Ground-state bootstrap of an anharmonic well in a magnetic field

A spinless particle of unit mass and charge moves in ℝ², with ħ = 1, in a uniform field B = 1 across the plane. H = ½(p − A)² + V, with A = ½B(−y, x) and
  V = 2x² + 0.1x⁴ + 0.5y² + 0.5y⁴ + 0.5x²y².
Bound the ground energy E₀ on both sides.

Bounds, including those on trial energies, are rounded outwards (lower ones down, upper ones up). Widths and growth factors come from the printed numbers, and keep two significant digits.

Expanded,
  H = 0.5p_x² + 0.5p_y² − 0.5xp_y + 0.5yp_x + 0.1x⁴ + 0.5x²y² + 0.5y⁴ + 2.125x² + 0.625y².
Means are averaged over the symmetries (x, y) → (−x, −y); y → −y with complex conjugation. The equations of motion are
  i[H, x] = p_x + 0.5y
  i[H, y] = p_y − 0.5x
  i[H, p_x] = 0.5p_y − 0.4x³ − xy² − 4.25x
  i[H, p_y] = −0.5p_x − x²y − 2y³ − 1.25y
and stationarity gives
  O = xy: ⟨xp_y⟩ + ⟨yp_x⟩ − 0.5⟨x²⟩ + 0.5⟨y²⟩ = 0
  O = xp_x: ⟨p_x²⟩ + 0.5⟨xp_y⟩ + 0.5⟨yp_x⟩ − 0.4⟨x⁴⟩ − ⟨x²y²⟩ − 4.25⟨x²⟩ = 0
  O = yp_y: ⟨p_y²⟩ − 0.5⟨xp_y⟩ − 0.5⟨yp_x⟩ − ⟨x²y²⟩ − 2⟨y⁴⟩ − 1.25⟨y²⟩ = 0
No operator lowers the ground energy, so ⟨O†[H, O]⟩ ≥ 0:
  O = x − iy: −⟨xp_y⟩ + ⟨yp_x⟩ + 0.5⟨x²⟩ + 0.5⟨y²⟩ + 1 ≥ 0
  O = p_x + ip_y: −0.5⟨p_x²⟩ − 0.5⟨p_y²⟩ + 0.4⟨x³p_y⟩ − ⟨x²yp_x⟩ + ⟨xy²p_y⟩ − 2⟨y³p_x⟩ + 4.25⟨xp_y⟩ − 1.25⟨yp_x⟩ + 1.1⟨x²⟩ + 3.5⟨y²⟩ + 2.75 ≥ 0
  O = p_x − ip_y: 0.5⟨p_x²⟩ + 0.5⟨p_y²⟩ − 0.4⟨x³p_y⟩ + ⟨x²yp_x⟩ − ⟨xy²p_y⟩ + 2⟨y³p_x⟩ − 4.25⟨xp_y⟩ + 1.25⟨yp_x⟩ + 1.1⟨x²⟩ + 3.5⟨y²⟩ + 2.75 ≥ 0
  O = p_x − ix: −⟨p_x²⟩ + 0.5⟨xp_y⟩ − 0.5⟨yp_x⟩ − 0.4⟨x⁴⟩ − ⟨x²y²⟩ − 3.65⟨x²⟩ + 0.5⟨y²⟩ + 2.625 ≥ 0
  O = p_y − iy: −⟨p_y²⟩ + 0.5⟨xp_y⟩ − 0.5⟨yp_x⟩ − ⟨x²y²⟩ − 2⟨y⁴⟩ + 0.5⟨x²⟩ + 1.75⟨y²⟩ + 1.125 ≥ 0
Products of x and p are Weyl-ordered.

The lowest Landau level and V ≥ 0 give E₀ ≥ 0.5. With mixed moments, H equals 1.7 + 0.0692x²y² + Σ v†Gv, where the positive pivots of G's Gaussian elimination show that it is a sum of squares:
  v = (y², x², 1), G = [0.5, 0.2154, −0.224; 0.2154, 0.1, −0.098; −0.224, −0.098, 0.1048], pivots ≈ 0.50, 0.0072, 0.0041
    v†Gv = 0.1x⁴ + 0.4308x²y² + 0.5y⁴ − 0.196x² − 0.448y² + 0.1048
  v = (p_y, ip_x, iy, x), G = [0.5, −0.1383, −0.7298, −0.25; −0.1383, 0.5, 0.25, 1.075; −0.7298, 0.25, 1.073, 0.4696; −0.25, 1.075, 0.4696, 2.321], pivots ≈ 0.50, 0.46, 0.0028, 0.0049
    v†Gv = 0.5p_x² + 0.5p_y² − 0.5xp_y + 0.5yp_x + 2.321x² + 1.073y² − 1.8048
So E₀ ≥ 1.7.

By themselves, squares O†O with O above weight 2 add nothing, since their leading terms can't cancel. They count in the rows that impose both ⟨O†O⟩ ≥ 0 and ⟨O†[H, O]⟩ ≥ 0. The weights are 1 for x and y and 2 for each momentum. The table has the least and greatest ⟨H⟩ that the constraints allow, for all O up to a weight, from exactly checked semidefinite duals. The width between them is relative to E₀ − min V ≈ 1.81.

constraints | free moments | lower | upper | width | seconds
squares only | 9 | 1.70 | none | — | 0.02
both, weight 2 | 7 | 1.70 | 1.99 | 0.16 | 0.04
both, weight 3 | 15 | 1.81328 | 1.8190 | 0.0032 | 0.08
both, weight 4 | 24 | 1.81374405 | 1.8137499 | 3.2×10⁻⁶ | 0.2
both, weight 5 | 39 | 1.81374479 | 1.81374480 | 5.5×10⁻⁹ | 0.6

A trial state with 46 oscillator states a mode gives E₀ ≤ 1.81374480. With constraints left out at weight 3, each bound's distance from the opposite end of the best interval, [1.81374479, 1.81374480], grows by the factor in brackets:

restriction | lower | upper
momenta appear in no product | 1.8119 (×4.0) | 1.98 (×32)
no O above weight 2 mixes variables | 1.8070 (×15) | 1.825 (×2.1)
⟨O†[H, O]⟩ ≥ 0 only to weight 2, stationarity kept | 1.70 (×240) | 1.99 (×34)
⟨O†O⟩ only to weight 2 | 1.719 (×200) | 1.99 (×34)

With ⟨H⟩ at most the trial state's energy, the constraints bound other means, beside uncertified values.

mean of | certified at weight 3 | an optimum with squares only
L = xp_y − yp_x | [0.00374, 0.00416] | 0.012
x² + y² | [0.5149, 0.5161] | 0.58
x² − y² | [−0.0628, −0.0613] | −0.12
(x² + y²)² | [0.5128, 0.5150] | 0.39

The trial states (x + iy)ᵐ exp(−(x² + y²)/4v) have energies
  m = 0: 0.25/v + 2.75v + 2.3v² ≤ 1.832 at v = 0.25
  m = 1: 0.5/v − 0.5 + 5.5v + 6.9v² ≤ 3.301 at v = 0.24
At B = 0, weight 3 and a trial state put the ground energy in [1.74886, 1.74939], so the diamagnetic shift is in [0.064354, 0.064885]. In other fields, at weight 3:

B | E₀ | ⟨xp_y − yp_x⟩
0.5 | [1.7651, 1.7724] | [0.0014, 0.0029]
1.5 | [1.8912, 1.8954] | [0.0050, 0.0070]
2 | [1.9961, 1.9991] | [0.0070, 0.0090]